Anticommutation bounds for Ising bonds with mixed axes on a strip of 7 edge-sharing triangles

With Pauli matrices X, Y, Z on 9 sites, H is the sum of
−XᵢXⱼ on i–j = 2–3, 2–4, 4–5, 4–6, 5–6, 6–8, 7–8
−ZᵢZⱼ on i–j = 1–2, 1–3, 3–5, 5–7, 7–9, 8–9
−YᵢYⱼ on i–j = 3–4, 6–7
Bound its lowest eigenvalue E₀.

Bounds, including those on the stars' eigenvalues, are rounded outwards (lower ones down, upper ones up). Percentages come from the printed bounds.

The 15 terms alone give E₀ ≥ −15×1 = −15. If strings P anticommute in pairs, (Σ cP)² = Σ c². Split H into such groups, and add up their minima:
  −X₂X₃ − Z₁Z₃ − Y₃Y₄ ≥ −√3
  −X₂X₄ − Z₁Z₂ ≥ −√2
  −X₄X₅ − Z₃Z₅ ≥ −√2
  −X₄X₆ ≥ −1
  −X₅X₆ − Z₅Z₇ − Y₆Y₇ ≥ −√3
  −X₆X₈ − Z₈Z₉ ≥ −√2
  −X₇X₈ − Z₇Z₉ ≥ −√2
So E₀ ≥ −2×√3 − 4×√2 − 1 ≥ −10.121.

Halving some terms between two groups does better:
  −X₂X₃ − Z₁Z₃ − 0.5Y₃Y₄ ≥ −1.5
  −X₂X₄ − Z₁Z₂ ≥ −√2
  −X₄X₅ − Z₃Z₅ − 0.5Y₃Y₄ ≥ −1.5
  −X₄X₆ ≥ −1
  −X₅X₆ − Z₅Z₇ − 0.5Y₆Y₇ ≥ −1.5
  −X₆X₈ − Z₈Z₉ ≥ −√2
  −X₇X₈ − Z₇Z₉ − 0.5Y₆Y₇ ≥ −1.5
So E₀ ≥ −4×1.5 − 2×√2 − 1 ≥ −9.829.

Or split H into stars, each with half of each of one site's bonds. Their lowest eigenvalues are at least −1 for {1,9}, −1.119 for {2,8}, −1.225 for {3,7}, −1.582 for {4,6} and −1.415 for {5}, so E₀ ≥ −11.267.

From above, take a stabilizer state with X₂X₃ = X₂X₄ = X₄X₅ = X₄X₆ = X₆X₈ = Z₇Z₉ = +1. Then X₅X₆ = X₄X₅·X₄X₆ = +1. The other 8 terms average 0, as each anticommutes with one of these (X₇X₈ with Z₇Z₉, Z₁Z₂ with X₂X₃, Z₁Z₃ with X₂X₃, Z₃Z₅ with X₂X₃, Z₅Z₇ with X₄X₅, Z₈Z₉ with X₆X₈, Y₃Y₄ with X₂X₃, Y₆Y₇ with X₄X₆). So E₀ ≤ −7×1 = −7.

Diagonalization certifies −9.36341 ≤ E₀ ≤ −9.36340. Relative to that upper bound, the groups are 5.0% off, the stars 20% and the stabilizer state 25%. A moment bound minimizes ⟨H⟩ requiring only ⟨O†O⟩ ≥ 0, for O in the span of 1 and:
  the 27 single Paulis (44 moments after symmetry): no gain over −15
  the 15 terms, knowing only which anticommute (Lovász): E₀ ≥ −9.780, 4.4% off
  the terms, with their true products (50 moments): E₀ ≥ −9.775, 4.4% off
  + all strings on a site or bond (441 moments, 0.1 s): E₀ ≥ −9.437, 0.79% off
  + products of touching terms (544 moments, 0.2 s): E₀ ≥ −9.3658, 0.026% off
  + products of any two terms (910 moments, 1 s): E₀ ≥ −9.36341, <0.001% off

Uncertified means of each type of term:
term | Lovász | last relaxation | a ground state
XX | 0.726 | 0.679 | 0.679
ZZ | 0.687 | 0.691 | 0.691
YY | 0.288 | 0.235 | 0.235